Lower bounds from spin-reflection positivity for an open chain of 9 sites in the attractive Hubbard model

The nine sites have one orbital each, and the eight bonds are 1–2–…–9. The Hamiltonian is H = −t Σ hᵢⱼ + U Σ nᵢ↑nᵢ↓, where hᵢⱼ = Σσ (c†ᵢσ cⱼσ + h.c.) hops along a bond. Here t = 1 and U = −8, so energies are in units of t.

E(N) is the lowest energy of this finite lattice model with N electrons. We certify E(8) and its even neighbours.

Bounds are rounded outwards (lower ones down, upper ones up), unless marked ≈. Differences and percentages come from the printed numbers, and errors marked < are rounded up.

Every multiplet of 8 electrons has a state with four of each spin. Its amplitudes form a 126×126 matrix W, indexed by the up and down occupations a and b. H acts as L(W) = TW + WT + D∘W, where T is the one-body operator for four spinless fermions, ∘ multiplies entries and D(a, b) = −8a·b. So D is minus a Gram matrix.

Replacing a Hermitian W by |W| can't raise that term and changes no other, so some lowest state has W₀ ⪰ 0 (Lieb). If W ≻ 0 and L(W) ⪰ eW, then E(8) tr(W₀W) = tr(W₀L(W)) ≥ e tr(W₀W). This matrix form of Barta's bound needs only 126×126 factorizations for 15,876 amplitudes. The one-electron levels are ±1.902, ±1.618, ±1.176, ±0.618 and 0. W = 1 has L(W) = 2T − 32, so the lowest four give e ≈ 2×(−5.314) − 32 = −42.628. The best determinant found gives −33.97255 and a converged Lanczos vector −34.70977. Errors below are measured from the latter, as shares of the correlation energy between the two, 0.73722.

The matrix exp(−βT) is a number-projected BCS state, and multiplying its entries by exp(−gD), a Gutzwiller factor, keeps it positive. With tr W² = 1 and δ = 10⁻⁷ added to the diagonal, the largest e and the Rayleigh quotient bracket E(8) (a dash is below −100):

β | g = 0 | g = 0.05 | g = 0.1 | g = 0.2 | g = 0.3
0.1 | [−39.0, −33.4] | [−40.1, −33.0] | [−40.9, −32.7] | [−41.8, −32.3] | [−42.3, −32.1]
0.2 | [−36.1, −34.08] | [−37.9, −33.72] | [−39.2, −33.3] | [−41.0, −32.6] | [−41.9, −32.3]
0.3 | [−41.4, −34.11] | [−36.1, −34.12] | [−37.8, −33.74] | [−40.3, −32.9] | [−41.5, −32.4]
0.5 | [−69, −32.9] | [−41.0, −34.18] | [−35.70, −34.26] | [−38.9, −33.4] | [−40.8, −32.7]
1 | [–, −29.1] | [−62, −32.6] | [−40.5, −34.20] | [−37.1, −34.13] | [−39.6, −33.1]
2 | [–, −26.0] | [−81, −30.4] | [−50, −33.1] | [−39.7, −34.31] | [−39.4, −33.4]

The best lower bound here, at β = 0.5 and g = 0.1, errs by 134%, and the best upper bound, at β = 2 and g = 0.2, by 54%. Lanczos vectors grown from W = 1 needn't be positive, so δ is tuned for their lower bounds.

steps | least eigenvalue of W | δ | E(8) ≥ | error | E(8) ≤ | error
4 | 0.01 | 0.03 | −36.19 | 201% | −34.232 | 65%
8 | −0.03 | 0.1 | −36.92 | 300% | −34.604 | 14%
12 | −0.01 | 0.03 | −37.62 | 395% | −34.680 | 4.0%
16 | −7×10⁻⁴ | 0.01 | −37.74 | 411% | −34.699 | 1.5%
24 | −0.001 | 0.003 | −36.90 | 297% | −34.70938 | 0.053%
32 | −2×10⁻⁵ | 10⁻⁴ | −35.15 | 60% | −34.70976 | 0.0014%
48 | 10⁻⁵ | 3×10⁻⁶ | −34.739 | 4.0% | −34.70977 | <0.002%

After 115 Lanczos steps, W's eigenvalues begin 0.562, 0.305, 0.299, 0.234 and 0.232. With δ = 10⁻⁹ it proves −34.70978 ≤ E(8) ≤ −34.70977, in 0.1 s. Other sectors go the same way.

N | size of W | free electrons | E(N) ≥ | E(N) ≤ | E(N) − E(N − 2)
2 | 9 | −3.804 | −8.9166 | −8.9165 | –
4 | 36 | −7.040 | −17.7355 | −17.7354 | [−8.8190, −8.8188]
6 | 84 | −9.392 | −26.3661 | −26.3660 | [−8.6307, −8.6305]
8 | 126 | −10.628 | −34.7098 | −34.7097 | [−8.3438, −8.3436]
10 | 126 | −10.628 | −42.7098 | −42.7097 | [−8.0001, −7.9999]
12 | 84 | −9.392 | −50.3661 | −50.3660 | [−7.6564, −7.6562]

So at N = 8 the next pair costs 0.3435 to 0.3439 more than the last, against 1.236 for free electrons.